13 + 8 unequal charges on the sphere S² with the Coulomb repulsion 1/r

21 classical particles lie on the unit sphere in ℝ³: 13 of kind A with charge q = 1 and 8 of kind B with charge q = 2. A pair at chord distance r has the energy qq′ times 1/r. Enclose the lowest total energy E₀.

Bounds are rounded outwards (lower ones down, upper ones up). Unless stated otherwise, gaps come from the printed bounds.

With t = x·y = 1 − r²/2, two unit charges have f(t) = 1/(2 − 2t)^(1/2). The zonal polynomials of S² are P₁ = t, P₂ = (3t² − 1)/2, P₃ = (5t³ − 3t)/2, P₄ = (35t⁴ − 30t² + 3)/8, … By the addition theorem, Σ_ij z_i z_j P_k(t_ij) ≥ 0 for any weights z.

First take z = q. Then any h = Σ c_k P_k ≤ f with c₁, c₂, … ≥ 0 gives E₀ ≥ [841c₀ − 45h(1)]/2, as Σq = 29 and Σq² = 45. That is the Delsarte–Yudin problem for M = 841/45 ≈ 18.689 equal particles. If their low multipoles vanished, a particle's partners would have Σ t^j = M⟨t^j⟩ − 1, with the uniform average ⟨t^j⟩, that is −1, 5.2296, −1, 2.7378, −1, 1.6698, … The best h of degree m touches f at the nodes t of their Gauss or Radau rule, with weights w, and proves 22.5 Σ w f. The table uses the unrounded t and w.
m | t (w) | f(t) | lower bound
1 | −0.057 (17.69) | 0.6879 | 273.7
2 | −1 (4.37), 0.253 (13.31) | 0.5000, 0.8184 | 294.3
3 | −0.609 (8.66), 0.473 (9.03) | 0.5575, 0.9739 | 306.50
4 | −1 (1.88), −0.354 (8.76), 0.565 (7.05) | 0.5000, 0.6077, 1.072 | 310.94
5 | −0.805 (4.5), −0.124 (7.47), 0.620 (5.72) | 0.5263, 0.6669, 1.147 | 313.00
6 | −1 (0.85), −0.679 (4.82), −0.039 (6.68), 0.634 (5.34) | 0.5000, 0.5457, 0.6937, 1.169 | 313.39

A single h touches f at the same t for all pairs, whatever their charges. Instead give pairs of the kinds a and b their own h_ab = c_ab + Σ G_k[a, b] P_k ≤ f. If the matrices G_k are positive semidefinite, each multipole term T_k = ½ Σ_ij q_i q_j G_k[a_i, a_j] P_k(t_ij) is nonnegative, and E is a constant plus Σ_pairs qq′(f − h_ab) + Σ T_k. A certificate of degree 4, checked in interval arithmetic, is
h_AA = 0.85129 + 0.6029 P₁ + 0.3798 P₂ + 0.2145 P₃ + 0.0863 P₄
h_AB = 0.84569 + 0.572 P₁ + 0.3392 P₂ + 0.1709 P₃ + 0.058 P₄
h_BB = 0.83759 + 0.5427 P₁ + 0.303 P₂ + 0.1369 P₃ + 0.039 P₄
The G_k pass an exact positivity test, with determinants 9.8×10⁻⁶, 2.3×10⁻⁵, 0.00016, 1.7×10⁻⁶. The constant is qq′c_ab for each pair, less ½q² Σ_k G_k[a, a] for each particle:
E₀ ≥ 78 × 0.85129 + 208 × 0.84569 + 112 × 0.83759 − 6.5 × 1.2835 − 16 × 1.0216 = 311.42587.

Semidefinite programs give the best certificates. The middle columns are the dual optimum's nearest shell with at least 0.05 partners, as t (partners), and are uncertified.
degree | A around A | A around B | B around B | lower bound | seconds
1 | −0.016 (12) | −0.053 (13) | −0.091 (7) | 273.8 | 0.09
2 | 0.309 (9.58) | 0.258 (9.28) | 0.203 (5.56) | 294.5 | 0.1
4 | 0.646 (5.3) | 0.569 (4.55) | 0.484 (3.34) | 311.43 | 0.2
6 | 0.749 (2.96) | 0.64 (4.03) | 0.514 (2.52) | 314.403 | 0.3
8 | 0.748 (2.12) | 0.653 (4.77) | 0.526 (1.57) | 314.591 | 0.4
13 | 0.748 (1.83) | 0.655 (5.06) | 0.542 (1.14) | 314.6367 | 0.8
22 | 0.748 (1.84) | 0.655 (5.06) | 0.542 (1.15) | 314.6369 | 1.6

The best of 800 numerical descents (point group Cs) has its nearest pairs in these ranges (up to four in a row).
pairs | t (partners) | energy of all such pairs
A around A | 0.78 to 0.74 (2.31), 0.32 to 0.06 (3.08), −0.09 to −0.19 (2.31), −0.38 to −0.43 (0.62) | 62.76251
A around B | 0.68 to 0.6 (4.38), 0.17 to 0.05 (3.13), −0.25 to −0.31 (1.5), −0.48 to −0.61 (1.63) | 170.36694
B around B | 0.56 to 0.53 (1.75), −0.01 to −0.12 (3), −0.38 (0.25), −0.64 to −0.68 (1) | 81.56680
So 314.6369 ≤ E₀ ≤ 314.6963. Relative to the correlation energy (the 83.30 saved over random positions), the gap is 1.6% with a single h of degree 6, and with matrices 49% at degree 1, 24% at 2, 3.9% at 4, 0.35% at 6, 0.13% at 8, 0.072% at 13 and 0.071% at 22.

From unrounded values, the last gap comes from f − h on AB pairs (19%), f − h on AA pairs (19%), T₂ (8%), f − h on BB pairs (7%) and other terms, each no larger (47% in all). In the degree-22 certificate, the top eigenvectors of G₁, G₂, …, times the charges, weight a B 1.85, 1.69, 1.49, 1.24, 0.92, 0.5, −0.11 times as much as an A, against the charge ratio 2.